Three electrons in a lattice of four wells, in one dimension

Three electrons (ħ = m = 1) move in the continuum between hard walls at x = ±4, in the potential v(x) = 2 cos(πx). They have the softened Coulomb repulsion w(r) = 2/√(r² + 0.0625). E is the lowest doublet, and E′ the lowest quartet.

Bounds, including those on w, one-electron levels and Onsager's cost, are rounded outwards (lower ones down, upper ones up). Gaps come from the printed numbers.

The lowest one-electron levels are:
orbital | free wavenumber | energy to first order in v | certified at least
1 | (1/8)π | 0.077 + 0 | −0.324
2 | (1/4)π | 0.308 + 0 | −0.167
3 | (3/8)π | 0.694 + 0 | 0.035
4 | (1/2)π | 1.234 − 1.000 | 0.142
Dropping w gives E ≥ −2 × 0.324 − 0.167 = −0.815, and w ≥ w(8) ≥ 0.249 for each of three pairs raises that to −0.068.

Onsager: w is positive definite, so the three electrons with countercharges 0.3, 0.6 and 0.3 at −3, 0 and 3 have energy ≥ 0, self-terms included. In place of their repulsion, v gains 0.3w(|x + 3|) + 0.6w(|x|) + 0.3w(|x − 3|), at a cost of ½(3 + 0.3² + 0.6² + 0.3²)w(0) + 0.36w(3) + 0.09w(6) ≤ 14.430. The new levels give E ≥ 2 × 1.495 + 1.568 − 14.430 = −9.872, worse than dropping w.

A preliminary trial state gives E ≤ 1.6. Bazley's inequality w ≥ P[P(w + c)⁻¹P]⁻¹P − c holds for any projection P and shift c > 0. If P keeps the orbital products with energy under the cutoff 1.6 + 3c, all others stay at or above 1.6, and a finite matrix gives the bound. Projected singly, the pairs in the orbitals (1,1,2), even or odd under exchange, would trade means for harmonic means:
pair | number | ⟨w⟩ | 1/⟨1/(w + 0.15)⟩ − 0.15
(1,1) even | 1 | 2.308 | 1.239
(1,2) odd | 1.5 | 1.793 − 1.014 ≈ 0.779 | 0.660
(1,2) even | 0.5 | 1.793 + 1.014 ≈ 2.807 | 1.549
First order is about −0.815 + 2.308 + 1.5 × 0.779 + 0.5 × 2.807 ≈ 4.065. The cutoff 2.05 keeps 24 doublets and gives 1.555. The best trial state's main configurations in the first eight orbitals have these uncertified weights.
orbitals | energy | in that matrix's lowest state | in the best trial state
(1,2,3) | −0.324 − 0.167 + 0.035 = −0.456 | 0.2894 | 0.2969
(1,3,4) | −0.324 + 0.035 + 0.142 = −0.147 | 0.2299 | 0.2232
(1,1,2) | −2 × 0.324 − 0.167 = −0.815 | 0.1978 | 0.1960
(1,1,4) | −2 × 0.324 + 0.142 = −0.506 | 0.1262 | 0.1207
(2,3,3) | −0.167 + 2 × 0.035 = −0.097 | 0.0918 | 0.0864
(3,3,4) | 2 × 0.035 + 0.142 = 0.212 | 0.0525 | 0.0553
(2,4,4) | −0.167 + 2 × 0.142 = 0.117 | 0.0045 | 0.0047
all others | – | 0.0079 | 0.0168

Rayleigh–Ritz gives upper bounds, and gaps are relative to w's effect, 2.41.
c | cutoff | states | lower | upper | gap | time
0.15 | 2.05 | 24 | 1.555 | 1.641 | 3.6% | 30 ms
0.7 | 3.7 | 58 | 1.587 | 1.601 | 0.58% | 40 ms
2 | 7.6 | 149 | 1.59311 | 1.59393 | 0.034% | 60 ms
5 | 16.6 | 478 | 1.59351 | 1.59367 | 0.0066% | 0.19 s
10 | 31.6 | 1309 | 1.593593 | 1.593629 | 0.0015% | 1.1 s
At the fixed cutoff 16.6, c = 0.25 gives 1.59331, c = 2.5 gives 1.59345, c = 5 gives 1.59351 and c = 5.5 gives only the omitted states' 16.6 − 3 × 5.5 = 0.1. Altogether 1.593593 ≤ E ≤ 1.593629.

The same method encloses the other state.
state | bound without w | main orbitals and weight | lower | upper | minus E
lowest quartet | −0.456 | (1,2,3), 69% | 1.602277 | 1.602291 | [0.008648, 0.008698]

Other repulsions give:
w | E | E′ − E
0.2/√(r² + 0.0625) | [−0.40334, −0.40311] | [0.17862, 0.17886]
0.5/√(r² + 0.0625) | [0.02681, 0.02712] | [0.07626, 0.07660]
1/√(r² + 0.0625) | [0.59018, 0.59058] | [0.02904, 0.02948]
3/√(r² + 0.0625) | [2.55220, 2.55227] | [0.00352, 0.00363]